Finite-size gap criteria for a qutrit chain with a matrix-product ground state

On an infinite chain with the states |0⟩, |1⟩, |2⟩, Ω has amplitudes ⋯A(s₁)A(s₂)⋯, where
A(0) = [[0,2], [1,1]]
A(1) = [[1,0], [−1,0]]
A(2) = [[2,0], [2,2]]
In H = Σhᵢ, each h projects 2 adjacent sites on the kernel of their density matrix in Ω. Bound the bulk gap Δ.

All bounds are rounded outwards (lower ones down, upper ones up). The percentage width comes from the printed bounds, as does the percentage after “at least”, which is rounded down.

The entries of A(s₁)A(s₂) give the 2-site states that occur in Ω:
(1,1): 2|00⟩ − 2|01⟩ + 4|02⟩ + |11⟩ + 2|12⟩ + 2|21⟩ + 4|22⟩
(1,2): 2|00⟩ + 4|02⟩ + 2|10⟩ + 4|20⟩
(2,1): |00⟩ + 4|02⟩ − |11⟩ − 2|12⟩ + 2|20⟩ + 8|22⟩
(2,2): 3|00⟩ + 2|02⟩ − 2|10⟩ + 6|20⟩ + 4|22⟩
They span 4 of 9 dimensions. Products of length 2 span all 2×2 matrices and 3 sites have exactly 4 zero-energy states. So on any longer stretch those differ only by their end indices, and Ω is the infinite chain's only one. The range of h is the orthogonal complement, spanned by these vectors:
|01⟩ + |21⟩
2|11⟩ − |12⟩
2|00⟩ + |01⟩ − |20⟩ − |21⟩
|01⟩ − 3|02⟩ + 4|10⟩ + 2|11⟩ + 2|12⟩ + |20⟩ + 2|22⟩
2|00⟩ − 4|01⟩ − |02⟩ − 2|11⟩ − 4|12⟩ + 3|21⟩ − |22⟩

H² is H plus anticommutators, and only those of overlapping terms can be negative. Projectors obey {h₁,h₂} ≥ −c(h₁ + h₂), where c² is the largest eigenvalue x < 1 of h₁h₂. Its distinct blocks with such an x above 0:
On the 27 states connected to |000⟩ h₁ and h₂ have ranks 15 and 15; x = 0.646
So c ≤ 0.804: H² ≥ (1 − 2c)H has coefficient −0.608 and fails.

Finite-size criteria. Let εₘ be the least nonzero level of m consecutive terms. Here ε₅ ≥ 0.1806, so for weights wⱼ the translates of (Σwⱼhⱼ)² sum to at least ε₅(Σwⱼ)²H/5, by Cauchy–Schwarz. That sum counts the products of terms n apart with weight qₙ = Σwⱼwⱼ₊ₙ. Compared with q₁H², it lacks only products of commuting terms, which are ≥ 0, and h² = h bounds its excess.
Knabe's flat weights: w = (1, 1, 1, 1, 1), q = (5, 4, 3, 2, 1), so 4H² + H ≥ (5²/5)·0.1806H, which is empty unless ε₅ > 1/5.
Gosset and Mozgunov's j(m + 1 − j): w = (5, 8, 9, 8, 5), q = (259, 224, 154, 80, 25), so 224H² + 35H ≥ (35²/5)·0.1806H, and Δ ≥ 0.0412.

The transfer map E(X) = ΣA(s)XA(s)ᵀ is [[5,0,0,4], [3,4,2,2], [3,2,4,2], [6,5,5,5]] on X₁₁,X₁₂,X₂₁,X₂₂. From (x − 1)(x − 2)²(x − 13) = 0 its top eigenvalue is λ = 13, with left eigenvector L = [[9,5], [5,7]] and right R = [[1,1], [1,2]]. The next in modulus is 2, so the correlation length is 0.534.

One site has density matrix [[167,4,186], [4,6,0], [186,0,256]]/429. A single mode Σₓe^(ikx)(Oₓ − ⟨O⟩)Ω is orthogonal to Ω, so Δ is at most its energy f/S, where f and S are the Fourier sums over all x of ⟨O₀†HOₓ⟩ and of the connected Cₓ = ⟨O₀†Oₓ⟩. Cₓ and S come from unrounded values:
O | ⟨O⟩ | C₀, C₁, C₂ | f | k | S | Δ ≤
|0⟩⟨0| | 167/429 | 0.238, −0.0484, 0.00265 | 0.1562 − 0.03181 cos k | π | 0.3380 | 0.557
|0⟩⟨1| | 4/429 | 0.0139, −0.00296, −0.000308 | 0.0188 − 0.00765 cos k | π/2 | 0.0145 | 1.30
|0⟩⟨2| | 62/143 | 0.409, 0.0724, 0.0151 | 0.372 + 0.118 cos k | 0 | 0.590 | 0.831
|1⟩⟨0| | 4/429 | 0.389, −0.00296, −0.000308 | 0.657 − 0.0457 cos k | 0 | 0.383 | 1.60
|1⟩⟨1| | 2/143 | 0.0138, 18/20449, 0.000549 | 0.0172 − 0.00150 cos k | 0 | 0.0169 | 0.929
|1⟩⟨2| | 0 | 256/429, 16/5577, −16/72501 | 0.9742 − 0.01112 cos k | 0 | 0.6018 | 1.61
|2⟩⟨0| | 62/143 | 0.201, 0.0724, 0.0151 | 0.08997 + 0.01984 cos k | 0 | 0.3825 | 0.288
|2⟩⟨1| | 0 | 2/143, 16/5577, −16/72501 | 0.009612 + 0.002787 cos k | π/3 | 0.01726 | 0.638
|2⟩⟨2| | 256/429 | 0.241, −0.0434, −0.00145 | 0.1682 − 0.03871 cos k | π | 0.3242 | 0.639
Optimizing a plane wave of one tensor B that replaces the A's on 1, 2, 3, 4, 5 sites (8, 24, 72, 216, 648 parameters, 3 s) gives Δ ≤ 0.1762, 0.17018, 0.17002, 0.17001, 0.17001 at k = 0.

The lower bounds from each length follow, except Knabe's, which is never positive. A semidefinite program also finds a γ for which H² − γH splits into positive m-term pieces and positive distant products, so Δ ≥ γ.
m | largest matrix | εₘ ≥ | Gosset–Mozgunov | unknowns in the program | γ | seconds
2 | 27 | 0.1960 | none | 15 | fails (≈ −0.057) | 0.01
3 | 81 | 0.1779 | none | 276 | 0.1678 | 0.1
4 | 243 | 0.1862 | none | 3003 | 0.16988 | 10
5 | 729 | 0.1806 | 0.0412 | – | not run | 0.5

So 0.16988 ≤ Δ ≤ 0.17001, a width of 0.076% of the upper bound. The level ε₅ exceeds Δ by at least 6.2%.

Multiplying A(1) by t and rebuilding h gives these brackets, from γ on 3 terms and B on 4 sites:
t | correlation length | Δ
1/3 | 0.596 | 0.0236 to 0.0243
1/2 | 0.577 | 0.0513 to 0.0524
1 | 0.534 | 0.167 to 0.171
2 | 1.38 | 0.130 to 0.170
3 | 1.83 | 0.107 to 0.114